The hyperfine ground state of an organic triplet with 16 nuclei

A spin 1, S₁, has H = Σ A S₁·I (model values, MHz) with 2 × ¹H (I = 1/2, A = 12), 2 × ¹³C (I = 1/2, A = 8), 1 × ¹H (I = 1/2, A = 4), 1 × ¹H (I = 1/2, A = −5), 2 × ¹H (I = 1/2, A = −6), 4 × ¹H (I = 1/2, A = −10), 2 × ¹³C (I = 1/2, A = −24) and 2 × ¹³C (I = 1/2, A = −30). Bound the lowest energy E₀.

Bounds are rounded outwards (lower ones down, upper ones up), term by term in the sums for δ. Errors come from the printed bounds.

E₀ is at least the sum of the minima of H's parts, and for spins a ≤ b a dot product lies between −a(b+1) and ab. Nucleus by nucleus, E₀ ≥ −2×12×(1/2)×(1 + 1) − 2×8×(1/2)×(1 + 1) − 4×(1/2)×(1 + 1) − 5×1×(1/2) − 2×6×1×(1/2) − 4×10×1×(1/2) − 2×24×1×(1/2) − 2×30×1×(1/2) = −126.5.

Call the groups' total spins S₂ to S₉. A star of bonds has no sign problem, so by Perron–Frobenius the ground state has each at its largest size, K = 2×1/2 = 1 for S₂, 2×1/2 = 1 for S₃, 1/2 for S₄, 1/2 for S₅, 2×1/2 = 1 for S₆, 4×1/2 = 2 for S₇, 2×1/2 = 1 for S₈ and 2×1/2 = 1 for S₉. Lieb–Mattis gives its total spin, S = |1 + 1 + 1/2 − 1/2 − 1 − 2 − 1 − 1 − 1| = 4. The collinear state gives E₀ ≤ −1×(12×1 + 8×1 + 4×1/2 + 5×1/2 + 6×1 + 10×2 + 24×1 + 30×1) = −104.5, and group by group E₀ ≥ −12×1×(1 + 1) − 8×1×(1 + 1) − 4×(1/2)×(1 + 1) − 5×1×(1/2) − 6×1×1 − 10×1×2 − 24×1×1 − 30×1×1 = −126.5.

Slice the couplings into nested layers, each with one coupling to a sum of spins S(…):
  4 S₁·S₂ ≥ −4×1×(1 + 1) = −8
  4 S₁·S(2,3) ≥ −4×1×(2 + 1) = −12
  4 S₁·S(2,3,4) ≥ −4×1×(5/2 + 1) = −14
  −5 S₁·S₅ ≥ −5×1×(1/2) = −2.5
  −6 S₁·S₆ ≥ −6×1×1 = −6
  −10 S₁·S₇ ≥ −10×1×2 = −20
  −24 S₁·S₈ ≥ −24×1×1 = −24
  −30 S₁·S₉ ≥ −30×1×1 = −30
So E₀ ≥ −116.5.

The negative couplings give at least −82.5, and the positive ones can be treated better. Split S₁ into 2 spins 1/2, and minimize each alone. For spin 1/2 and A > 0 the ground state has every group up and the central spin down, mixed with single flip-flops. Its energy is −ΣAK/2 − δ, where the secular equation reads δ = Σ A²K/(2ΣAK + 2δ − A). Here 2ΣAK = 44 and A²K = 12²×1 = 144, 8²×1 = 64, 4²×1/2 = 8. The right side falls with δ, so upper and lower bounds alternate, starting from half the largest A:
  δ ≤ 6 gives δ ≥ 144/44 + 64/48 + 8/52 ≥ 3.272 + 1.333 + 0.153 = 4.758
  δ ≥ 4.758 gives δ ≤ 144/41.516 + 64/45.516 + 8/49.516 ≤ 3.469 + 1.407 + 0.162 = 5.038
  δ ≤ 5.038 gives δ ≥ 144/42.076 + 64/46.076 + 8/50.076 ≥ 3.4223 + 1.389 + 0.1597 = 4.971
  δ ≥ 4.971 gives δ ≤ 144/41.942 + 64/45.942 + 8/49.942 ≤ 3.4334 + 1.3931 + 0.1602 = 4.9867
So E₀ ≥ −82.5 − 2×(44/4 + 4.9867) = −114.4734.

From above, couple spins of sizes a and b to c (a ⊗ b → c), step by step. In a coupled state Sᵢ acts as gᵢS(X) (projection theorem), with g = 1 at first. Joining X to Y adds the energy G times the product S(X)·S(Y), where G = Σ A gᵢgⱼ over the bonds between them:
  Align S(1,6,7,8,9) to 6: g = 1/6 for spin 1 and 1/3 for spin 2, inner bonds −6×1 − 10×2 − 24×1 − 30×1 = −80.
  Align S(2,3) to 2: g = 1/2.
  S(1,6,7,8,9) with S(2,3), 6 ⊗ 2 → 4: product (20 − 42 − 6)/2 = −14, G = 12×(1/6)×(1/2) + 8×(1/6)×(1/2) = 5/3, energy −70/3; g scales by (42 − 14)/20 = 7/5 and −2/5.
  S(1,2,3,6,7,8,9) with S₅, 4 ⊗ 1/2 → 9/2: product (24.75 − 20 − 0.75)/2 = 2, G = −5×(7/30) = −7/6, energy −7/3; g scales by (20 + 2)/24.75 = 8/9 and 1/9.
  S(1,2,3,5…9) with S₄, 9/2 ⊗ 1/2 → 4: product (20 − 24.75 − 0.75)/2 = −2.75, G = 4×(28/135) = 112/135, energy −308/135.
So E₀ ≤ −80 − 70/3 − 7/3 − 308/135 < −107.94, with S = 4.

Diagonalizing 707 states certifies −109.316 ≤ E₀ ≤ −109.315 MHz. Measured from the upper end, and relative to the 4.815 that it gains below the collinear state, the errors are 357% for nuclei, 357% for groups, 149% for layers, 107% for δ and 29% for the coupled state. At total Sᶻ = 4, ⟨Sᶻ⟩ ≈ 0.854 for S₁, −0.778 for S₂, −0.787 for S₃, −0.398 for S₄, 0.482 for S₅, 0.958 for S₆, 1.873 for S₇, 0.901 for S₈ and 0.894 for S₉, which add up to it apart from rounding.